16 free fermions in a polyomino of 14 squares

· A B C
D E F G
H I J K
L M N ·

A to N are unit squares. Spinless fermions fill the lowest 16 levels λₙ of the continuum −∇² in their union, which has hard walls. Bound each level and the total energy. What would spin change?

Bounds are rounded outwards (lower ones down, upper ones up). Gaps and percentages come from the printed bounds.

With area 14, the Li–Yau bound on the sum is 2π×16²/14 ≥ 114.8. Cutting the region into rectangles, and freeing each side that isn't entirely wall, lowers every level. A rectangle's levels are π² times the sum of (half-waves/length)² along x and y:

piece | size | hard on | levels/π²
AB | 2×1 | left, top | (1/4)² + (1/2)² = 5/16; (3/4)² + (1/2)² = 13/16; too high: (5/4)² + (1/2)² = 29/16
CGK | 1×3 | right, bottom, top | (1/2)² + (1/3)² = 13/36; (1/2)² + (2/3)² = 25/36; (1/2)² + 1 = 5/4; too high: (1/2)² + (4/3)² = 73/36
DEFHIJLMN | 3×3 | left, bottom | (1/6)² + (1/6)² = 1/18; (1/6)² + (1/2)² = 5/18; (1/2)² + (1/6)² = 5/18; (1/2)² + (1/2)² = 1/2; (1/6)² + (5/6)² = 13/18; (5/6)² + (1/6)² = 13/18; (1/2)² + (5/6)² = 17/18; (5/6)² + (1/2)² = 17/18; (1/6)² + (7/6)² = 25/18; (5/6)² + (5/6)² = 25/18; (7/6)² + (1/6)² = 25/18; too high: (1/2)² + (7/6)² = 29/18

Hard partitions raise every level:

piece | size | levels/π²
AB | 2×1 | (1/2)² + 1 = 5/4; 1 + 1 = 2; too high: (3/2)² + 1 = 13/4
CGK | 1×3 | 1 + (1/3)² = 10/9; 1 + (2/3)² = 13/9; 1 + 1 = 2; too high: 1 + (4/3)² = 25/9
DEFHIJLMN | 3×3 | (1/3)² + (1/3)² = 2/9; (1/3)² + (2/3)² = 5/9; (2/3)² + (1/3)² = 5/9; (2/3)² + (2/3)² = 8/9; (1/3)² + 1 = 10/9; 1 + (1/3)² = 10/9; (2/3)² + 1 = 13/9; 1 + (2/3)² = 13/9; (1/3)² + (4/3)² = 17/9; (4/3)² + (1/3)² = 17/9; 1 + 1 = 2; too high: (2/3)² + (4/3)² = 20/9

Crouzeix–Raviart levels μₙ on triangles of diameter at most h give 1/λₙ ≤ 1/μₙ + (0.1893h)² (Liu). This proves λ₁₉ ≥ 21.2, which lets the Lehmann–Goerisch method turn 18 piecewise polynomial Ritz functions into lower bounds. Level by level, there are four lower bounds and two upper ones:

n | ≥ cut | ≥ enclosing 4×4 box | ≥ Liu | ≥ Lehmann | ≤ Ritz | ≤ partitioned
1 | 0.54 | 1.23 | 1.49 | 1.50653 | 1.50654 | 2.20
2 | 2.74 | 3.08 | 3.09 | 3.10745 | 3.10746 | 5.49
3 | 2.74 | 3.08 | 4.39 | 4.43623 | 4.43626 | 5.49
4 | 3.08 | 4.93 | 5.57 | 5.61204 | 5.61205 | 8.78
5 | 3.56 | 6.16 | 6.34 | 6.37705 | 6.37707 | 10.97
6 | 4.93 | 6.16 | 8.16 | 8.22558 | 8.22559 | 10.97
7 | 6.85 | 8.01 | 8.75 | 8.86205 | 8.86208 | 10.97
8 | 7.12 | 8.01 | 10.20 | 10.30774 | 10.30779 | 12.34
9 | 7.12 | 10.48 | 11.01 | 11.10704 | 11.10709 | 14.26
10 | 8.01 | 10.48 | 11.84 | 11.99040 | 11.99045 | 14.26
11 | 9.32 | 11.10 | 13.22 | 13.37511 | 13.37520 | 14.26
12 | 9.32 | 12.33 | 14.03 | 14.24450 | 14.24460 | 18.65
13 | 12.33 | 12.33 | 15.55 | 15.79116 | 15.79132 | 18.65
14 | 13.70 | 15.42 | 16.36 | 16.60377 | 16.60450 | 19.74
15 | 13.70 | 15.42 | 16.84 | 17.06328 | 17.06401 | 19.74
16 | 13.70 | 16.03 | 18.55 | 18.89439 | 18.89642 | 19.74

Below, bracketing sums the cut and partitioned columns, and the finer Liu row and the last row sum theirs. The other rows are separate runs. Rows with a polynomial degree use Lehmann–Goerisch and Ritz, on meshes that are plain or graded towards the re-entrant corners. Liu's totals are compared with the last upper bound.

method | size | total ≥ | total ≤ | gap/upper | time
bracketing | 3 and 3 pieces | 118 | 207 | 43% | –
Liu, h = 0.50 | 320 edges | 141.1 | – | 16% | 70 ms
Liu, h = 0.13 | 5312 edges | 165.3 | – | 1.3% | 0.9 s
degree 2 | 97 functions | no bound, as Ritz value 18 is 23.44 | 176.6 | – | 10 ms
degree 3 | 229 functions | 162.8 | 168.3 | 3.3% | 40 ms
degree 3, graded | 433 functions | 165.3 | 168.1 | 1.7% | 60 ms
degree 5, graded | 1821 functions | 167.5043 | 167.5085 | 0.0025% | 0.2 s

With spin ½, the 16 particles can share orbitals.

up, down | lower | upper | share of the polarized energy
15, 1 | 150.11 | 150.12 | 90%
14, 2 | 136.16 | 136.17 | 81%
13, 3 | 123.99 | 124.00 | 74%
12, 4 | 113.81 | 113.82 | 68%
11, 5 | 105.94 | 105.95 | 63%
10, 6 | 100.79 | 100.80 | 60%
9, 7 | 97.668 | 97.669 | 58%
8, 8 | 96.869 | 96.870 | 58%